A strict-correlation bound on the ground state of four electrons hopping on 9 sites of a face-centred cubic lattice

A finite lattice model has four spin-polarized electrons, at most one per site. With coordinates in units of 1/√2, the sites are A (1,1,0), B (3,1,0), C (2,2,0), D (0,1,1), E (2,1,1), F (1,2,1), G (2,0,2), H (1,1,2), J (2,1,3). The Coulomb pair energy 36/r is rounded to w = 36, 25, 21, 18, 16 at squared distances r² = 1, 2, 3, 4, 5. An attraction −w to each of C, E and F (−50 on the site itself) gives the rounded site energies v = A −108, B −93, C −122, D −82, E −122, F −122, G −75, H −93, J −62. With n_i counting the particles on site i, the Hamiltonian is Ĥ = T + Σ v_i n_i + W, where W is the total repulsion and T hops with amplitude −t = −3 along the bonds AC, AD, AE, AF, BC, BE, CE, CF, DF, DH, EF, EG, EH, FH, GH, GJ, HJ. E₀ is its lowest eigenvalue.

Bounds are rounded outwards (lower ones down, upper ones up). Gaps come from the printed numbers.

The pair energies are
   B  C  D  E  F  G  H  J
A 25 36 36 36 36 21 25 16
B    36 16 36 21 21 18 16
C       21 36 36 18 21 16
D          25 36 21 36 18
E             36 36 36 25
F                21 36 21
G                   36 36
H                      36

Upper bounds. Without hopping, the best configuration (list of occupied sites) is BCFH, with repulsion 36 + 21 + 18 + 36 + 21 + 36 = 168 and site energy −430, so E₀ ≤ −262. A trial vector from diagonalizing 126 states gives E₀ ≤ −271.33, with ⟨n⟩ = A 0.12, B 0.76, C 0.93, D 0.05, E 0.32, F 0.91, G 0.27, H 0.51, J 0.13. Gaps are relative to the 9.33 that hopping gains.

Lower bounds. For any potential u, Ĥ = (T + Σ (v_i + u_i) n_i) + (W − Σ u_i n_i). The first part describes free fermions, and is at least the sum of its lowest filled levels, which are rounded down here. The second is classical, and is at least its minimum over the 126 configurations.
1. Take u = 0. The filled levels sum to −130.11 − 119.51 − 119.28 − 107.05 = −475.95. The classical minimum is 123, at BCDJ. So E₀ ≥ −352.95 (gap 875%).
2. Take u = −v, which leaves bare hopping. The filled levels sum to −12.58 − 5.57 − 3.49 + 1.08 = −20.56. The classical minimum is 168 − 430 = −262, at BCFH. So E₀ ≥ −282.56 (gap 120%).
3. Take the mean field of the trial occupations, Σ_{j≠i} w_ij ⟨n_j⟩, rounded and shifted: u = (34, 0, 10, 18, 46, 9, 5, 12, 0). The filled levels sum to −117.04 − 110.01 − 92.93 − 83.84 = −403.82. The classical minimum is 156 − 98 = 58, at ADEJ. So E₀ ≥ −345.82 (gap 798%).
4. Maximize over u, which is Kohn–Sham theory with the strictly correlated functional, and round: u = (42, 26.5, 49.5, 20, 55.5, 49, 11.5, 27, 0). The filled levels sum to −81.45 − 72.57 − 70.25 − 65.79 = −290.06. The classical minimum is 161 − 145 = 16, at ABCH (tied with ABFG, ACEH, ACFG, BCFH, CDEF, CDEJ and CEFJ). So E₀ ≥ −274.06 (gap 29%).

Before u is rounded, mixtures of the free ground states and of the classical minima share one density, A 0.40, B 0.62, C 0.76, D 0.13, E 0.32, F 0.89, G 0.29, H 0.42, J 0.17 (uncertified). The gap of 2.73 has two sources: the trial vector lies 0.88 above step 4's sum of levels and 1.85 above its classical minimum. Eight of the vector's likeliest configurations are
configuration | repulsion W | Σu | W − Σu above its minimum | probability
BCFH | 36 + 21 + 18 + 36 + 21 + 36 = 168 | 152 | 0 | 0.337
BCFG | 36 + 21 + 21 + 36 + 18 + 21 = 153 | 136.5 | 0.5 | 0.171
CEFH | 36 + 36 + 21 + 36 + 36 + 36 = 201 | 181 | 4 | 0.083
BCEF | 36 + 36 + 21 + 36 + 36 + 36 = 201 | 180.5 | 4.5 | 0.065
BCFJ | 36 + 21 + 16 + 36 + 16 + 21 = 146 | 125 | 5 | 0.057
CEFG | 36 + 36 + 18 + 36 + 36 + 21 = 183 | 165.5 | 1.5 | 0.056
CEFJ | 36 + 36 + 16 + 36 + 25 + 21 = 170 | 154 | 0 | 0.048
ABFH | 25 + 36 + 25 + 21 + 18 + 36 = 161 | 144.5 | 0.5 | 0.027

Changing the hopping, with u optimized anew and each gap relative to that hopping's gain:
t | E₀ ≥, with u = 0 | E₀ ≥, best u | E₀ ≤ | gap
1 | −351.3 | −264.43 | −263.51 | 61%
2 | −351.9 | −268.83 | −267.03 | 36%
3 | −353.0 | −274.06 | −271.33 | 29%
8 | −364.5 | −304.33 | −297.48 | 19%
20 | −422.4 | −382.46 | −371.71 | 9.8%
80 | −812.9 | −788.41 | −778.19 | 2.0%